Quantum Max Cut on a graph with 14 vertices and 24 edges

On 14 qubits, hᵢⱼ = (1 − SWAPᵢⱼ)/2 projects on a singlet. Bound the top eigenvalue λ of Σ hᵢⱼ over the 24 edges 1–2, 1–4, 1–9, 2–3, 2–7, 2–8, 3–4, 3–5, 4–5, 4–10, 5–6, 5–14, 6–7, 6–11, 7–8, 7–13, 8–9, 9–10, 9–11, 10–11, 11–12, 12–13, 12–14, 13–14.

Bounds are rounded outwards (lower ones down, upper ones up). Percentages come from the printed bounds, and the share of λ that the matching achieves is rounded down.

Any state's score bounds λ from below. A maximum cut, {1,3,6,8,10,11,13,14} | {2,4,5,7,9,12}, misses 2–7, 4–5, 6–11, 10–11, 13–14, and scores 19/2 as a product state. Singlets on the matching 1–9, 2–8, 3–5, 4–10, 6–11, 7–13, 12–14 leave 1/4 on the other edges, and score 7 + 17/4 = 11.25.

From above, a star of d edges has Σh ≤ (d+1)/2, so the positive parts of 2⟨h⟩ − 1 form a fractional matching. Its dual, yᵢ + yⱼ ≥ 1 with y = 1/2 on every vertex, gives λ ≤ (24 + 7)/2 = 15.5.

Squares of Hermitian operators are nonnegative, and expand by h² = h and {hᵢⱼ, hᵢₖ} = (hᵢⱼ + hᵢₖ − hⱼₖ)/2. Images are under the 3 symmetries generated by (2 4 9)(3 10 8)(5 11 7)(12 13 14).
  (10 − 5(h₁,₂ + h₂,₃) − 2h₂,₇ − 4h₂,₈)² = 100 − 47.5(h₁,₂ + h₂,₃) − 22h₂,₇ − 40h₂,₈ − 12.5h₁,₃ − 5(h₁,₇ + h₃,₇) − 10(h₁,₈ + h₃,₈) − 4h₇,₈, weight 2, 3 images
  (10 − 2h₂,₇ − 5(h₆,₇ + h₇,₁₃) − 4h₇,₈)² = 100 − 22h₂,₇ − 47.5(h₆,₇ + h₇,₁₃) − 40h₇,₈ − 5(h₂,₆ + h₂,₁₃) − 4h₂,₈ − 10(h₆,₈ + h₈,₁₃) − 12.5h₆,₁₃, weight 2, 3 images
  (3 − 2(h₂,₇ + h₂,₈ + h₇,₈))² = 9 − 6(h₂,₇ + h₂,₈ + h₇,₈), weight 1, 3 images
  (3 − 2(h₁₂,₁₃ + h₁₂,₁₄ + h₁₃,₁₄))² = 9 − 6(h₁₂,₁₃ + h₁₂,₁₄ + h₁₃,₁₄), weight 16
The weighted sum is ≥ 0, with constant 3×2×100 + 3×2×100 + 3×9 + 16×9 = 1371. Dropping non-edges, each coefficient of −h should reach 95:
  1–2, 1–4, 1–9: 2×47.5 = 95
  2–3, 4–10, 8–9: 2×47.5 = 95
  2–7, 4–5, 9–11: 2×2×22 + 6 = 94, short by 1 each
  2–8, 3–4, 9–10: 2×40 + 2×4 + 6 = 94, short by 1 each
  3–5, 7–8, 10–11: 2×4 + 2×40 + 6 = 94, short by 1 each
  5–6, 6–7, 6–11: 2×47.5 = 95
  5–14, 7–13, 11–12: 2×47.5 = 95
  12–13, 12–14, 13–14: 16×6 = 96
Since h ≤ 1, λ ≤ (1371 + 9)/95 < 14.5264.

Diagonalization certifies 12.8634 ≤ λ ≤ 12.8635. Measured from the lower end, the stars are 20% off and these squares 13%. At level k of a hierarchy, a semidefinite program finds the best sum of squares of degree-k polynomials in Paulis or swaps:
  Pauli level 1 (31 moments): λ ≤ 17.9387, 39% off
  swap level 1 (1032 moments, 0.5 s): λ ≤ 13.5787, 5.6% off
  Pauli level 2 (1032 moments, 1 s): λ ≤ 13.2393, 2.9% off

Uncertified ⟨h⟩ at swap level 1 (in brackets, one of several top eigenstates, symmetrized), for one edge of each symmetry class: 0.64 (0.65) on 1–2, 0.68 (0.66) on 2–3, 0.31 (0.20) on 2–7, 0.57 (0.59) on 2–8, 0.52 (0.54) on 3–5, 0.60 (0.60) on 5–6, 0.70 (0.57) on 5–14, 0.50 (0.49) on 12–13. The relaxation puts 7.648 on the 21 pairs within {5,6,7,11,12,13,14}, where a total spin ≥ 1/2 allows (7 − 1)(7 + 3)/8 = 7.5. That constraint alone gives 13.5438, closing 5% of the gap.

By the printed squares alone, the matching achieves 11.25/14.5264 ≥ 77.4% of λ.